Bounds from closed walks for the Hubbard model on a two-dimensional net with four-rings, hexagons and three sites per cell at n = 1

Spin-½ electrons move on an infinite two-dimensional lattice with sites A, B and C in each cell. Each cell's bonds, with the far end's cell offset in brackets, are of two types:
  α: A–C, B–C, A–C(0,1), C–B(0,1)
  β: A–B(1,1)
Coordination numbers are 3 for A and B, and 4 for C.

  H = −Σ_bonds t T_ij + Σ_sites U d_i,

with T_ij = Σ_σ (c†_iσ c_jσ + h.c.), n_i = n_i↑ + n_i↓ and d_i = n_i↑ n_i↓. Here t = 1 and U = 6. There is n = 1 electron per site, and e is the ground-state energy per site. What do closed walks prove about e and ⟨d⟩?

Bounds are rounded outwards (lower ones down, upper ones up). Gaps come from the printed bounds, as does the percentage after “at least”, which is rounded down.

The Langer–Mattis bound. The lattice is bipartite, so averaging over particle–hole conjugation makes every ⟨n_iσ⟩ = ½. Then b_iσ = (2n_i,−σ − 1)c_iσ has {b, b†} = 1 and ⟨{c, b†}⟩ = 0, so c and b obey Pauli's principle as two orbitals would. Since d = (c†b + b†c)/4 + n_σ/2, H is quadratic in them apart from U/4 per site, and a level ε of the hopping matrix gives the block [[ε, 0.75], [0.75, 0]] for each spin. Filling the negative levels gives
  e ≥ 1.5 − avg √(ε² + 2.25),
where avg is the mean over that matrix's spectrum. The Fermi sea in a staggered magnetic field ±Δ has ⟨d_i⟩ = ¼ − m_i², m_i being its staggered shift of ⟨n_i↑⟩. With |U|m² ≥ 2Δm − Δ²/|U|,
  e ≤ 1.5 + Δ²/6 − avg √(ε² + Δ²).

At wave vector k the levels solve ε³ − (5 + 4 cos k₂)ε + 4 cos k₁ + 2 cos(k₁ + k₂) + 2 cos(k₁ − k₂) = 0. Let w count the walks of j steps to each site. Then Σw², averaged over the start, is M_2j = avg ε^2j.
  From A (and likewise B), by j:
    1: 1 on C, C(0,1), B(1,1). Σw² = 3.
    2: 3 on A; 2 on B(0,1); 1 on A(0,−1), B, A(0,1), B(0,2), C(1,0), C(1,1). Σw² = 19.
    3: 7 on C, C(0,1); 5 on B(1,1); 2 on A(−1,0), C(0,−1), C(0,2), A(1,0), B(1,0), B(1,2); 1 on A(−1,−1), A(−1,1), A(1,−1), A(1,1). Σw² = 151.
    4: 19 on A; 16 on B(0,1); 11 on A(0,−1), A(0,1); 10 on B, B(0,2), C(1,0), C(1,1); 3 on C(−1,0), C(−1,1), C(1,−1), C(1,2); 2 on A(0,−2), B(0,−1), A(0,2), B(0,3), B(2,1); 1 on C(−1,−1), C(−1,2), B(2,0), B(2,2). Σw² = 1319.
    5: 56 on C, C(0,1); 39 on B(1,1); 25 on C(0,−1), C(0,2); 24 on B(1,0), B(1,2); 22 on A(−1,0), A(1,0); 14 on 4 sites; 6 on B(−1,1); 5 on B(1,−1), B(1,3); 4 on 4 sites; 3 on 6 sites; 1 on 4 sites. Σw² = 12155.
  From C, by j:
    1: 1 on A(0,−1), A, B, B(0,1). Σw² = 4.
    2: 4 on C; 2 on C(0,−1), C(0,1); 1 on A(−1,−1), A(−1,0), B(1,0), B(1,1). Σw² = 28.
    3: 7 on A(0,−1), A, B, B(0,1); 2 on C(−1,0), A(0,−2), B(0,−1), A(0,1), B(0,2), C(1,0); 1 on C(−1,−1), C(−1,1), C(1,−1), C(1,1). Σw² = 224.
    4: 28 on C; 18 on C(0,−1), C(0,1); 10 on A(−1,−1), A(−1,0), B(1,0), B(1,1); 4 on C(0,−2), C(0,2); 3 on A(−1,−2), B(−1,0), A(−1,1), B(−1,1), A(1,−1), B(1,−1), A(1,0), B(1,2); 1 on B(−1,−1), B(−1,2), A(1,−2), A(1,1). Σw² = 1940.
    5: 56 on 4 sites; 26 on C(−1,0), C(1,0); 25 on 4 sites; 17 on 4 sites; 4 on 8 sites; 3 on 4 sites; 1 on 4 sites. Σw² = 17720.
    6: 224 on C; 162 on C(0,−1), C(0,1); 99 on 4 sites; 58 on C(0,−2), C(0,2); 46 on 8 sites; 22 on 4 sites; 8 on 6 sites; 6 on C(−2,0), C(2,0); 4 on 8 sites; 1 on 4 sites. Σw² = 168048.
Carried on to j = 6, this gives M_2 = (2 × 3 + 4)/3 = 10/3, M_4 = (2 × 19 + 28)/3 = 22, M_6 = (2 × 151 + 224)/3 = 526/3, M_8 = (2 × 1319 + 1940)/3 = 1526, M_10 = 14010 and M_12 = 133402.

In x = ε², the square root has negative even derivatives and positive odd ones. So Gauss's quadrature overestimates its mean, and Radau's, with an extra node at x = 0, underestimates it.
  One Gauss node, at M_2: e ≥ 1.5 − √(10/3 + 2.25) ≥ −0.8630.
  One Radau node, at M_4/M_2 = 6.6 with weight M_2²/M_4 = 50/99, and Δ = 2.6: 1.5 + 169/150 − (49/99) × 2.6 − (50/99)√(6.6 + 6.76) gives e ≤ −0.5062.
More nodes are zeros of the orthogonal polynomials P_(j+1) = εP_j − a_j P_(j−1), with a_j = 10/3, 49/15, 678/245, 15900/5537, 56840/17967, 66557/25440. Each sum is of weight × square root, and its bound is certified from unrounded values.
  Gauss, to M_6: 49x² − 459x + 452 = 0 at 1.118241 and 8.249106; 0.689366 × 1.835277 + 0.310634 × 3.240232 ≈ 2.271704, so e ≥ −0.7718.
  Radau, to M_8, Δ = 2.5: 113x² − 1383x + 3184 = 0 at 3.07465 and 9.16429; 0.33291 × 2.50000 + 0.45652 × 3.05363 + 0.21057 × 3.92610 ≈ 3.05304, so e ≤ −0.5113.
  Gauss, to M_10: 159x³ − 2449x² + 9192x − 4640 = 0 at 0.59566, 4.99110 and 9.81575; 0.53386 × 1.68691 + 0.32338 × 2.69093 + 0.14276 × 3.47358 ≈ 2.26665, so e ≥ −0.7667.
  Radau, to M_12, Δ = 2.5: 160x³ − 2883x² + 14373x − 16464 = 0 at 1.63047, 6.18584 and 10.20244; 0.23850 × 2.50000 + 0.39518 × 2.80722 + 0.26101 × 3.52645 + 0.10531 × 4.05616 ≈ 3.05320, so e ≤ −0.5115.
Walks of 16 or 24 steps give −0.7662 ≤ e ≤ −0.5115, and of 32 steps give −0.7661 ≤ e ≤ −0.5115, in <0.1 s. By Radau's rule the lower formula is at most −0.7660.

Anderson's bound instead spreads one cell of H − μN over equivalent terms of an operator h on the sites A00 A10 C10 B11 C11 B21, numbered from 1, and takes its lowest level over all particle numbers. Sites are named by position, so B10 is site B of cell (1,0). The best weights, at μ = 3, round to
  h = −4(T_23 + T_25 + T_34 + T_45)/4 − (T_14 + T_26)/2 − 0.14(d_1 + d_6)/2 + 12.14(d_2 + d_4)/2 + 6(d_3 + d_5)/2 + 0.07(n_1 + n_6)/2 − 6.07(n_2 + n_4)/2 − 3(n_3 + n_5)/2.
With 0, 1, 2, … electrons the lowest levels are about 0.00, −4.45, −8.26, −10.04, −11.22, −11.320, −11.319, −11.320, −11.22, −10.04, −8.26, −4.45, 0.00. The proved minimum gives e ≥ [−11.3203 + 3 × 3]/3 ≥ −0.7735. A separate certificate, not shown, has less rounded coefficients, and its own minimum over all particle numbers gives −0.7732.
Below, U varies, and the best bounds' gap is relative to |upper bound|.
U | Langer–Mattis | cluster | upper bound | gap
1.5 | −1.2476 | −1.3940 | −1.1658 | 7.0%
3 | −1.0406 | −1.1357 | −0.8541 | 22%
6 | −0.7661 | −0.7732 | −0.5115 | 50%
12 | −0.4826 | −0.4458 | −0.2716 | 64%
24 | −0.2663 | −0.2355 | −0.1380 | 71%
The cluster is better at U = 12 and 24. At large U the two formulas tend to −(20/3)/|U| and −(10/3)/|U|.

At U = 6, a matrix-product state of bond dimension 120 on independent strips improves the upper bound to −0.5284, so at least 6% of the gap between the two 32-step bounds lies on the upper side. Thus −0.7661 ≤ e ≤ −0.5284. The lower bound comes from walks of 32 steps, by a separate certificate that is not shown. Since e is concave in U with slope ⟨d⟩, the chord to U = 24 gives ⟨d⟩ ≥ (−0.2355 + 0.5284)/18 ≥ 0.016, and that to U = 1.5 gives ⟨d⟩ ≤ (−0.5284 + 1.2476)/4.5 ≤ 0.160. Uncertified, the lower formula's slope is 0.070, and the best trial state has 0.068.